Which solvable potential comes closest to the arctan-regularized Coulomb potential?

In the continuum in three dimensions, H = −½∇² + V(r) in atomic units, with V(r) = −arctan(4r)/r. With n radial nodes, bound the levels (n = 1, ℓ = 0), (n = 0, ℓ = 2), (n = 1, ℓ = 1) and (n = 2, ℓ = 0) by pointwise comparison with solvable potentials. Errors, in brackets, are relative to the binding energy.

Bounds are rounded outwards (lower ones down, upper ones up). Errors and the gap come from the printed numbers.

Let U be V plus the centrifugal term. If U − W ≥ c everywhere, min–max puts each level above c plus W's level, and U − W ≤ c puts it below. Each c is proved in interval arithmetic, for rounded parameters. Only some of the forms tried are listed. On each side the last is the best, leaving aside any that barely improves on a simpler one. Errors are measured from the middle of the node count's interval.

For n = 1, ℓ = 0, U = −arctan(4r)/r, and a validated node count gives −0.22968 < E < −0.22967.
- The Coulomb form, W = ½[s(s − 1)/r² − b/r], has the level ½[−b²/(2n + 2s)²]. With s = 1 and b = 2.79: W = −1.395/r and U − W ≥ −0.031, tightest at r ≈ 2.8. Adding ½[−(2.79/4)²] ≈ −0.2433 gives E ≥ −0.275 (20%).
- From below, the search found no gain from moving s away from 1 in the Coulomb form.
- Kratzer, with s = 1.36 and b = 3.14: W = 0.2448/r² − 1.57/r and U − W ≤ 0.00077, tightest at r ≈ 1.5. Adding ½[−(3.14/4.72)²] ≈ −0.22128 gives E ≤ −0.2205 (4.0%).
- The trigonometric Rosen–Morse form, W = ½[s(s − 1)α²/sin²(αr) − bα cot(αr)], has the level ½[−b²/(2n + 2s)² + α²(n + s)²] inside a wall at π/α. With α = 0.058, s = 1.31 and b = 3: W = 0.0006830602/sin²(0.058r) − 0.087 cot(0.058r) and U − W ≤ −0.02086, tightest at r ≈ 5.6. Adding ½[0.13398² − (3/4.62)²] ≈ −0.20185 gives E ≤ −0.2227 (3.0%).
The gap is 23%. This is how far the two best curves lie from U:
r | 0.63 | 3.2 | 4.9 | 6.9 | 9.4
probability inside r | 2% | 14% | 51% | 85% | 98%
Coulomb, below | 0.3516 | 0.0004 | 0.0055 | 0.0108 | 0.0151
trigonometric Rosen–Morse, above | 0.0048 | 0.0024 | 0.0002 | 0.0004 | 0.0025

For n = 0, ℓ = 2, U = −arctan(4r)/r + 3/r², and a validated node count gives −0.128549 < E < −0.128548.
- Coulomb, with s = 3 and b = 2.98: W = 3/r² − 1.49/r and U − W ≥ −0.00654, tightest at r ≈ 6.2. Adding ½[−(2.98/6)²] ≈ −0.12334 gives E ≥ −0.1299 (1.1%).
- Kratzer, with s = 3.1 and b = 3.15: W = 3.255/r² − 1.575/r and U − W ≤ 0.000782, tightest at r ≈ 2.9. Adding ½[−(3.15/6.2)²] ≈ −0.129065 gives E ≤ −0.12828 (0.21%).
- Trigonometric Rosen–Morse, with α = 0.003, s = 3.1 and b = 3.14: W = 0.000029295/sin²(0.003r) − 0.00471 cot(0.003r) and U − W ≤ −0.000154, tightest at r ≈ 17. Adding ½[0.0093² − (3.14/6.2)²] ≈ −0.128203 gives E ≤ −0.12835 (0.15%).

For n = 1, ℓ = 1, U = −arctan(4r)/r + 1/r², and a validated node count gives −0.123836 < E < −0.123835.
- Coulomb, with s = 2 and b = 2.98: W = 1/r² − 1.49/r and U − W ≥ −0.00654, tightest at r ≈ 6.2. Adding ½[−(2.98/6)²] ≈ −0.12334 gives E ≥ −0.1299 (4.9%).
- Kratzer, with s = 2.16 and b = 3.14: W = 1.2528/r² − 1.57/r and U − W ≤ 0, tightest at r = ∞. Adding ½[−(3.14/6.32)²] ≈ −0.123423 gives E ≤ −0.12342 (0.34%).
- Trigonometric Rosen–Morse, with α = 0.0069, s = 2.16 and b = 3.14: W = 0.000059645808/sin²(0.0069r) − 0.010833 cot(0.0069r) and U − W ≤ −0.000363, tightest at r ≈ 7.9. Adding ½[0.021804² − (3.14/6.32)²] ≈ −0.123185 gives E ≤ −0.12354 (0.24%).

For n = 2, ℓ = 0, U = −arctan(4r)/r, and a validated node count gives −0.11211 < E < −0.11210.
- Coulomb, with s = 1 and b = 2.98: W = −1.49/r and U − W ≥ −0.0066, tightest at r ≈ 6.2. Adding ½[−(2.98/6)²] ≈ −0.1233 gives E ≥ −0.130 (16%).
- Kratzer, with s = 1.37 and b = 3.14: W = 0.25345/r² − 1.57/r and U − W ≤ 0, tightest at r = ∞. Adding ½[−(3.14/6.74)²] ≈ −0.10852 gives E ≤ −0.1085 (3.2%).
- Trigonometric Rosen–Morse, with α = 0.02, s = 1.33 and b = 3.07: W = 0.00008778/sin²(0.02r) − 0.0307 cot(0.02r) and U − W ≤ −0.00526, tightest at r ≈ 12. Adding ½[0.0666² − (3.07/6.66)²] ≈ −0.10402 gives E ≤ −0.1092 (2.6%).

By these comparisons, the step from (n = 1, ℓ = 0) up to (n = 0, ℓ = 2) is between 0.092 and 0.147, which proves their order.